When does the finite-range well r²(1 − r³)² first bind in the s wave? Pointwise and averaged bounds

Take H = −∇² − g v(r) (ħ = 1, mass ½) in the continuum in three dimensions, with v(r) = r²(1 − r³)² for r < 1 and v = 0 beyond. Bound states with ℓ = 0 appear at g = g₁, g₂, …. Write the radial function at zero energy as f, and bound g₁ by iterating from f₀ = 1 − r/2. Compare the start 1 − r²/3, and the case of ℓ = 1.

Bounds are rounded outwards (lower ones down, upper ones up), and Temple's parameter ρ is rounded down. Errors and gaps come from the printed numbers.

Let h = Gf be the bounded solution of −h″ − 2h′/r = v f on r ≤ 1 with h′(1) = −h(1), which joins on to the radial function 1/r outside. G has a positive kernel and eigenvalues 1/gⱼ, so g₁ lies between the extremes of f/Gf for any positive f (Collatz–Wielandt). Put fₙ₊₁ = Gfₙ.

v f₀ = r² − r³/2 − 2r⁵ + r⁶ + r⁸ − r⁹/2
f₁ = 27/616 − r⁴/20 + r⁵/60 + r⁷/28 − r⁸/72 − r¹⁰/110 + r¹¹/264
f₀/f₁ has an interior minimum just above 17.73 at r ≈ 0.65, and has its maximum 1/(27/616) = 616/27 ≈ 22.815 at r = 0.
v f₁ = 27r²/616 − 27r⁵/308 − r⁶/20 + r⁷/60 + 27r⁸/616 + 19r⁹/140 − 17r¹⁰/360 − 201r¹²/1540 + 191r¹³/3960 + 83r¹⁵/1540 − 17r¹⁶/792 − r¹⁸/110 + r¹⁹/264
f₂ = 1435969/593762400 − 27r⁴/12320 + 27r⁷/17248 + r⁸/1440 − r⁹/5400 − 27r¹⁰/67760 − 19r¹¹/18480 + 17r¹²/56160 + 67r¹⁴/107800 − 191r¹⁵/950400 − 83r¹⁷/471240 + 17r¹⁸/270864 + r²⁰/46200 − r²¹/121968
f₁/f₂ has an interior minimum just above 18.028 at r ≈ 0.72, and has its maximum (27/616)/(1435969/593762400) = 26025300/1435969 ≈ 18.124 at r = 0.

G is symmetric, so aᵢ₊ⱼ = ∫₀¹ r² v fᵢ fⱼ dr depends only on i + j, and each aₖ/aₖ₊₁ is a Rayleigh quotient above g₁.
a₀ = 1/5 − 1/6 + 1/28 − 1/4 + 2/9 − 1/20 + 1/11 − 1/12 + 1/52 = 3257/180180 ≈ 0.01807637
a₁ ≈ 0.0010013425, a₀/a₁ ≈ 18.05213
a₂ ≈ 0.000055499014, a₁/a₂ ≈ 18.04253
a₃ ≈ 3.0760763×10⁻⁶, a₂/a₃ ≈ 18.04214
a₄ ≈ 1.7049413×10⁻⁷, a₃/a₄ ≈ 18.04212

Temple's inequality needs a number ρ ≤ g₂. Here Tr G = ∫₀¹ r v dr = 9/140 ≈ 0.064286, so g₁ ≤ a₁/a₂ ≤ 18.05 gives g₂ ≥ 1/(9/140 − 1/18.05) ≥ 112. With ρ = 112, g₁ ≥ (ρaₖ₊₁ − aₖ)/(ρaₖ₊₂ − aₖ₊₁) if the numerator is positive, and k = 0 gives about 0.0940740/0.00521455. The row for fₙ gives the extremes of fₙ₋₁/fₙ, and then Temple's lower and Rayleigh's upper bound from the unrounded moments up to a₂ₙ, each pair with its relative gap.

iterate | least ratio | greatest | gap/g₁ | Temple | Rayleigh | gap/g₁
f₁ | 17.73 | 22.9 | 29% | 18.0406 | 18.04253 | 0.011%
f₂ | 18.028 | 18.124 | 0.53% | 18.0421202 | 18.0421242 | 0.000022%

A validated node count gives 18.04212270 < g₁ < 18.04212271, and g₂ ≈ 231.3. Measured from the middle of that interval, the last step divided the least ratio's error by 22 and Rayleigh's by 270. Knowing g₂ ≥ 231 would raise Temple's bound at f₂ to 18.04212243, and cut its error from 0.000014% to 1.5×10⁻⁶%.

Starting instead from f₀ = 1 − r²/3:
v f₀ = r² − r⁴/3 − 2r⁵ + 2r⁷/3 + r⁸ − r¹⁰/3
f₁ = 52/945 − r⁴/20 + r⁶/126 + r⁷/28 − r⁹/135 − r¹⁰/110 + r¹²/468
f₀/f₁ has an interior minimum just above 17.53 at r ≈ 0.48, and has its maximum (2/3)/(687/20020) = 40040/2061 ≈ 19.427 at r = 1. Then f₂ is found in the same way, but not written out.
a₀ = 1/5 − 2/21 − 1/4 + 1/81 + 2/15 + 1/11 − 1/54 − 2/39 + 1/135 = 46957/1621620 ≈ 0.02895685
a₁ ≈ 0.0016036596, a₀/a₁ ≈ 18.05673
a₂ ≈ 0.000088879816, a₁/a₂ ≈ 18.04301
So a₁/a₂ gives g₁ ≤ 18.04302, an error of 0.0050% instead of 0.0023%, and f₁/f₂ lies between 17.989 and 18.094, a gap of 0.58% instead of 0.53%.

For ℓ = 1, the radial function is r f, −h″ − 4h′/r = v f with h′(1) = −3h(1), and aᵢ₊ⱼ = ∫₀¹ r⁴ v fᵢ fⱼ dr. From f₀ = 1 − 3r/4:
v f₀ = r² − 3r³/4 − 2r⁵ + 3r⁶/2 + r⁸ − 3r⁹/4
f₁ = 69/6160 − r⁴/28 + 3r⁵/160 + r⁷/35 − 3r⁸/176 − r¹⁰/130 + 3r¹¹/616
f₀/f₁ has an interior minimum just above 64.1 at r ≈ 0.54, and has its maximum 1/(69/6160) = 6160/69 ≈ 89.275 at r = 0.
v f₁ = 69r²/6160 − 69r⁵/3080 − r⁶/28 + 3r⁷/160 + 69r⁸/6160 + r⁹/10 − 3r¹⁰/55 − 183r¹²/1820 + 711r¹³/12320 + 4r¹⁵/91 − 3r¹⁶/112 − r¹⁸/130 + 3r¹⁹/616
f₂ = 11315/68612544 − 69r⁴/172480 + 69r⁷/215600 + r⁸/2464 − r⁹/5760 − 69r¹⁰/800800 − r¹¹/1540 + r¹²/3300 + 183r¹⁴/433160 − 79r¹⁵/369600 − r¹⁷/7735 + r¹⁸/14112 + r²⁰/59800 − r²¹/103488
f₁/f₂ has an interior minimum just above 67.65 at r ≈ 0.43, and has its maximum (471/160160)/(157891/3757353600) = 11049660/157891 ≈ 69.983 at r = 1.
a₀ = 1/7 − 3/16 + 1/16 − 1/5 + 3/11 − 3/32 + 1/13 − 3/28 + 3/80 = 659/160160 ≈ 0.004114635
a₁ ≈ 0.0000596188259, a₀/a₁ ≈ 69.01571
a₂ ≈ 8.68052230×10⁻⁷, a₁/a₂ ≈ 68.68115
a₃ ≈ 1.26472734×10⁻⁸, a₂/a₃ ≈ 68.63552
a₄ ≈ 1.84287604×10⁻¹⁰, a₃/a₄ ≈ 68.62791
Tr G = 3/140 ≈ 0.021429 and g₁ ≤ a₁/a₂ ≤ 68.69 allow ρ = 145. Temple's quotient at f₂ is about (9.658024×10⁻⁷)/(1.407443×10⁻⁸), so the moments give 68.6210 ≤ g₁ ≤ 68.6280, while f₁/f₂ lies between 67.65 and 70.0. These gaps are 0.010% and 3.4% of the node count's g₁ ≈ 68.626.